Building Bazley's bound for ¹Σg⁺, ³Σu⁺ and ¹Σu⁺ in Be₂Li⁹⁺ (line, R = 1.25 bohr)

Two electrons move in the continuum around fixed nuclei: Be(1), Li and Be(2) lie on a line in that order, with spacing R, where R = 1.25. In atomic units Ĥ = h₁ + h₂ + 1/r₁₂, with h = −∇²/2 − 4/r_Be(1) − 3/r_Li − 4/r_Be(2). Energies omit the nuclear repulsion, 2·12/1.25 + 16/2.5 = 25.6. The point group is D∞h, of whose rotations about the z axis only multiples of 45° are used to sort the states. In each of the sectors ¹Σg⁺ (totally symmetric), ³Σu⁺ (transforming like z) and ¹Σu⁺, the levels are E₀ ≤ E₁ ≤ …, with each multiplet counted once. Which configurations carry the lower bound on E₀?

Bounds are rounded outwards (lower ones down, upper ones up), and M's diagonal is rounded up with a margin. Gaps and percentages come from the printed numbers.

The states of h below −4 are counted by the eigenvalues above 1 of its Birman–Schwinger kernel. Expanding that in 1518 Sturmians, with a bound on the rest, shows that eigenvalue number 16 is at most 0.955, so there are only 15: 4×σg + 3×σu + 2×πu + πg + δg. Gaussian orbitals |i⟩ approximate those, and 2×πu + 2×σg + 2×σu + πg more, marked °, allow for correlation. Bounds on their residuals prove h ≥ Σ eᵢ|i⟩⟨i| − 4(1 − P), where P projects on all 25. These are the main ones used below, with their radius about the centre of charge, their mean inverse distance from each kind of centre (which shows where they sit) and their e:

orbital | √⟨r²⟩ | ⟨1/r_Be(1)⟩ | ⟨1/r_Li⟩ | e
1σg | 1.20 | 1.98 | 1.10 | −12.202
1σu | 1.28 | 2.19 | 0.83 | −12.056
2σg | 0.729 | 1.07 | 2.87 | −10.538
2σu | 1.1 | 1.04 | 1.22 | −6.082
3σg | 1.5 | 0.70 | 1.12 | −5.449
3σu | 2.0 | 0.76 | 0.56 | −4.790
4σg | 2.0 | 0.78 | 0.77 | −4.642
5σg° | 1.4 | 1.24 | 1.73 | −3.050
6σg° | 1.9 | 1.36 | 0.76 | −2.305
5σu° | 1.9 | 1.61 | 0.64 | −1.818

Without repulsion a configuration has its bare energy, the sum of its e. A state with an electron outside P is only known to lie above −12.202 − 4 = −16.202, a ceiling on every bound from these orbitals. Bazley's projection restores part of the repulsion: by Cauchy–Schwarz, 1/r₁₂ is at least the operator that is (Q r₁₂ Q)⁻¹ on a set Q of configurations and 0 elsewhere, so that replacement lowers every level. A bound is set either by an eigenvalue of the matrix inside Q or by something left outside. Q starts from the lowest configuration. Each later step adds the lowest one outside if that holds the bound down, and otherwise the one that gains most at that step. The first few give a certificate: with their bare energies D on a diagonal and a rounded matrix M ≥ Q r₁₂ Q, completing squares in D + M⁻¹ − x leaves as many negative ones as there are eigenvalues below x. That is done with the exact M⁻¹ and shown rounded, without terms under 0.0005, and rounding M and x can leave it a little below the table's row for the same configurations. The conclusions use each table's last row, and not these short certificates.

¹Σg⁺ has 6·7/2 (σg⊗σg) + 5·6/2 (σu⊗σu) + 4·5/2 (πu⊗πu) + 2·3/2 (πg⊗πg) + 1·2/2 (δg⊗δg) = 50 configurations. From above, 256 correlated Gaussians give −23.8161, which leaves 0.5879 to recover from bare (1σg)².

added to Q | its bare energy | bound set by | E₀ ≥ | recovered
(1σg)² | −12.202 − 12.202 = −24.404 | (1σu)² | −24.112 | 49.7%
(1σu)² | −12.056 − 12.056 = −24.112 | Q's matrix | −23.840 | 95.9%
1σg 2σg | −12.202 − 10.538 = −22.740 | Q's matrix | −23.831 | 97.5%
1σg 4σg | −12.202 − 4.642 = −16.844 | Q's matrix | −23.829 | 97.8%
1σg 6σg° | −12.202 − 2.305 = −14.507 | Q's matrix | −23.827 | 98.1%
1σg 5σg° | −12.202 − 3.050 = −15.252 | Q's matrix | −23.826 | 98.3%
(2σg)² | −10.538 − 10.538 = −21.076 | Q's matrix | −23.826 | 98.3%
all 50 |  | Q's matrix | −23.824 | 98.7%

For the first three, with x = −23.832:

rows of M | rows of M⁻¹, to four decimals | diagonal of D + M⁻¹ − x
1.445  −0.843  0.136 | 1.0423  0.6194  0.1177 | 0.4703
−0.843  1.506  −0.460 | 0.6194  1.1189  0.3540 | 0.8389
0.136  −0.460  1.216 | 0.1177  0.3540  0.9431 | 2.0351

The quadratic form is about 2.035(v₃ + 0.058v₁ + 0.174v₂)² + 0.777(v₂ + 0.771v₁)² + 0.0020v₁². Outside Q nothing is below (2σg)² at −21.076, so E₀ ≥ −23.832, against the table's −23.831. Ignoring everything outside Q, (1σg)² alone, with its own ⟨r₁₂⟩, would give the false −24.404 + 1/1.444 ≈ −23.711. Using only M's diagonal would give −23.712, which is 0.1041 above the upper bound.

³Σu⁺ has 6·5 (σg⊗σu) + 4·2 (πu⊗πg) = 38 configurations. From above, 256 correlated Gaussians give −23.8029, which leaves 0.4551 to recover from bare 1σg 1σu.

added to Q | its bare energy | bound set by | E₀ ≥ | recovered
1σg 1σu | −12.202 − 12.056 = −24.258 | Q's matrix | −23.828 | 94.5%
1σu 2σg | −12.056 − 10.538 = −22.594 | Q's matrix | −23.815 | 97.3%
1σg 2σu | −12.202 − 6.082 = −18.284 | Q's matrix | −23.814 | 97.6%
1σg 3σu | −12.202 − 4.790 = −16.992 | Q's matrix | −23.813 | 97.8%
1σg 5σu° | −12.202 − 1.818 = −14.020 | Q's matrix | −23.812 | 98.0%
1σu 5σg° | −12.056 − 3.050 = −15.106 | Q's matrix | −23.811 | 98.2%
2σg 2σu | −10.538 − 6.082 = −16.620 | Q's matrix | −23.811 | 98.2%
all 38 |  | Q's matrix | −23.809 | 98.7%

For the first three, with x = −23.814:

rows of M | rows of M⁻¹, to four decimals | diagonal of D + M⁻¹ − x
2.323  −0.396  0.144 | 0.4517  0.1156  −0.0240 | 0.0077
−0.396  1.494  −0.255 | 0.1156  0.7192  0.1124 | 1.9392
0.144  −0.255  1.483 | −0.0240  0.1124  0.6960 | 6.2260

The quadratic form is about 6.226(v₃ − 0.004v₁ + 0.018v₂)² + 1.937(v₂ + 0.060v₁)² + 0.0006v₁². Outside Q nothing is below 1σu 3σg at −17.505, so E₀ ≥ −23.814.

¹Σu⁺ has 6·5 (σg⊗σu) + 4·2 (πu⊗πg) = 38 configurations. From above, 256 correlated Gaussians give −22.4295, which leaves 1.8285 to recover from bare 1σg 1σu.

added to Q | its bare energy | bound set by | E₀ ≥ | recovered
1σg 1σu | −12.202 − 12.056 = −24.258 | Q's matrix | −22.687 | 85.9%
1σg 3σu | −12.202 − 4.790 = −16.992 | Q's matrix | −22.674 | 86.6%
1σu 3σg | −12.056 − 5.449 = −17.505 | Q's matrix | −22.660 | 87.4%
1σg 5σu° | −12.202 − 1.818 = −14.020 | Q's matrix | −22.647 | 88.1%
1σu 6σg° | −12.056 − 2.305 = −14.361 | Q's matrix | −22.624 | 89.4%
1σu 4σg | −12.056 − 4.642 = −16.698 | Q's matrix | −22.603 | 90.5%
2σg 2σu | −10.538 − 6.082 = −16.620 | 1σu 2σg | −22.594 | 91.0%
all 38 |  | Q's matrix | −22.544 | 93.7%

For the first three, with x = −22.662:

rows of M | rows of M⁻¹, to four decimals | diagonal of D + M⁻¹ − x
0.637  −0.109  −0.086 | 1.5997  0.0990  0.0956 | 0.0037
−0.109  2.119  −0.370 | 0.0990  0.4954  0.1053 | 6.1654
−0.086  −0.370  1.822 | 0.0956  0.1053  0.5747 | 5.7317

The quadratic form is about 6.165(v₂ + 0.016v₁ + 0.017v₃)² + 5.730(v₃ + 0.016v₁)² + 0.0006v₁². Outside Q nothing is below 1σu 2σg at −22.594, so E₀ ≥ −22.662, against the table's −22.660.

Taking out of the full Q every configuration with an orbital of one symmetry lowers the bounds by:

orbitals | ¹Σg⁺ | ³Σu⁺ | ¹Σu⁺
σg | 0.580 (to bare (1σg)²) | 0.449 (to bare 1σg 1σu) | 1.714 (to bare 1σg 1σu)
σu | 0.288 (to bare (1σu)²) | 0.449 (to bare 1σg 1σu) | 1.714 (to bare 1σg 1σu)
πu | under 0.001 | 0.001 | 0.024
πg | under 0.001 | 0.001 | 0.024
δg | under 0.001 | unused | unused

The full bounds took 11 s. In the vector that attains each (uncertified), the slack comes from the projected repulsion and from replacing h by e. Those two parts reach from the unrounded bound up to that vector's own true energy, and so need not add up to the gap to the Gaussians' upper bound. That gap is also given relative to the ionization energy (the ion's ground energy, from a separate trial function, less this level's upper bound: −12.199 + 23.816 = 11.617 for ¹Σg⁺, −12.199 + 23.802 = 11.603 for ³Σu⁺, −12.199 + 22.429 = 10.230 for ¹Σu⁺).

sector | leading weights | true − projected repulsion | ⟨h₁ + h₂⟩ − bare | gap
¹Σg⁺ | (1σg)² 0.608, (1σu)² 0.387, 1σg 2σg 0.0040 | 0.4624 − 0.4601 = 0.0023 | 0.0054 | 0.0079 (0.068%)
³Σu⁺ | 1σg 1σu 0.996, 1σu 2σg 0.0039 | 0.4430 − 0.4422 = 0.0008 | 0.0054 | 0.0061 (0.053%)
¹Σu⁺ | 1σg 1σu 0.822, 1σu 2σg 0.175, 1σg 3σu 0.00071 | 1.5359 − 1.4000 = 0.1359 | 0.0096 | 0.1145 (1.1%)